Power iteration with two-sided bounds for the Ising model in a tilted field on a triangle

The bonds ⟨ij⟩ are 1–2, 1–3, 2–3. With Pauli matrices, H = Σ J ZᵢZⱼ − Σ h Xᵢ − Σ b Zᵢ. Enclose the lowest eigenvalue E₀ for
  (a) J = −1; h = 1; b = 2
  (b) J = −1; h = 2; b = 2
  (c) J = −1; h = 4; b = 2

Bounds are rounded outwards (lower ones down, upper ones up). Percentages come from the rounded numbers as printed.

(a) No off-diagonal element is positive, so by Perron–Frobenius some ground state is nonnegative and has every symmetry. Up to the site permutations (1 2 3) and (1 2), the amplitudes (with their weights) are ψ₁ on ↑↑↑ (1), ψ₂ on ↓↑↑ (3), ψ₃ on ↓↓↑ (3), ψ₄ on ↓↓↓ (1). The weight w counts the configurations that share an amplitude. H is symmetric for the squared norm Σ wψ², and ⟨H⟩ = Σ wψ(Hψ)/Σ wψ². On the amplitudes, H acts as
  (Hψ)₁ = −9ψ₁ − 3ψ₂
  (Hψ)₂ = −ψ₁ − ψ₂ − 2ψ₃
  (Hψ)₃ = −2ψ₂ + 3ψ₃ − ψ₄
  (Hψ)₄ = −3ψ₃ + 3ψ₄

For any positive ψ, E₀ lies between the least and the greatest ratio Hψ/ψ (Collatz–Wielandt), taken entry by entry. A well-chosen constant minus H amplifies the ground state. Apply 2 − H repeatedly, removing common factors. Each row gives valid bounds, rounded outwards, with the first entry that sets each, and the best are kept:
ψ | Hψ | least ratio | greatest ratio
(1, 1, 1, 1) | (−12, −4, 0, 0) | −12.0000 (ψ₁) | 0.0000 (ψ₃)
(7, 3, 1, 1) | (−72, −12, −4, 0) | −10.2858 (ψ₁) | 0.0000 (ψ₄)
(43, 9, 3, 1) | (−414, −58, −10, −6) | −9.6280 (ψ₁) | −3.3333 (ψ₃)
(125, 19, 4, 2) | (−1182, −152, −28, −6) | −9.4560 (ψ₁) | −3.0000 (ψ₄)
(716, 95, 18, 5) | (−6729, −847, −141, −39) | −9.3981 (ψ₁) | −7.8000 (ψ₄)
The last ψ has ⟨H⟩ = −5067168/540728 ≤ −9.3710.

Hence −9.3981 ≤ E₀ ≤ −9.3710, a gap of 7.3% of the trial energy's depth below the best unsymmetrized configuration (at −9). Numerically (uncertified) E₀ ≈ −9.3730, so the lower bound has 93% of the slack.

(b) Now
  (Hψ)₁ = −9ψ₁ − 6ψ₂
  (Hψ)₂ = −2ψ₁ − ψ₂ − 4ψ₃
  (Hψ)₃ = −4ψ₂ + 3ψ₃ − 2ψ₄
  (Hψ)₄ = −6ψ₃ + 3ψ₄

Apply 1 − H repeatedly:
ψ | Hψ | least ratio | greatest ratio
(1, 1, 1, 1) | (−15, −7, −3, −3) | −15.0000 (ψ₁) | −3.0000 (ψ₃)
(4, 2, 1, 1) | (−48, −14, −7, −3) | −12.0000 (ψ₁) | −3.0000 (ψ₄)
(13, 4, 2, 1) | (−141, −38, −12, −9) | −10.8462 (ψ₁) | −6.0000 (ψ₃)
(77, 21, 7, 5) | (−819, −203, −73, −27) | −10.6364 (ψ₁) | −5.4000 (ψ₄)
(56, 14, 5, 2) | (−588, −146, −45, −24) | −12.0000 (ψ₄) | −9.0000 (ψ₃)
The last ψ has ⟨H⟩ = (−32928 − 6132 − 675 − 48)/(3136 + 588 + 75 + 4) ≤ −10.4609.

Hence −10.6364 ≤ E₀ ≤ −10.4609, a gap of 12% of the trial energy's depth below the best unsymmetrized configuration (at −9). Numerically E₀ ≈ −10.4648, so the lower bound has 98% of the slack.

(c) Now
  (Hψ)₁ = −9ψ₁ − 12ψ₂
  (Hψ)₂ = −4ψ₁ − ψ₂ − 8ψ₃
  (Hψ)₃ = −8ψ₂ + 3ψ₃ − 4ψ₄
  (Hψ)₄ = −12ψ₃ + 3ψ₄

Apply 1 − H repeatedly:
ψ | Hψ | least ratio | greatest ratio
(1, 1, 1, 1) | (−21, −13, −9, −9) | −21.0000 (ψ₁) | −9.0000 (ψ₃)
(11, 7, 5, 5) | (−183, −91, −61, −45) | −16.6364 (ψ₁) | −9.0000 (ψ₄)
(97, 49, 33, 25) | (−1461, −701, −393, −321) | −15.0619 (ψ₁) | −11.9090 (ψ₃)
(779, 375, 213, 173) | (−11511, −5195, −3053, −2037) | −14.7767 (ψ₁) | −11.7745 (ψ₄)
The last ψ has ⟨H⟩ = −17114712/1194752 ≤ −14.3249.

Hence −14.7767 ≤ E₀ ≤ −14.3249, a gap of 8.5% of the trial energy's depth below the best unsymmetrized configuration (at −9). Numerically E₀ ≈ −14.3535, so the lower bound has 94% of the slack.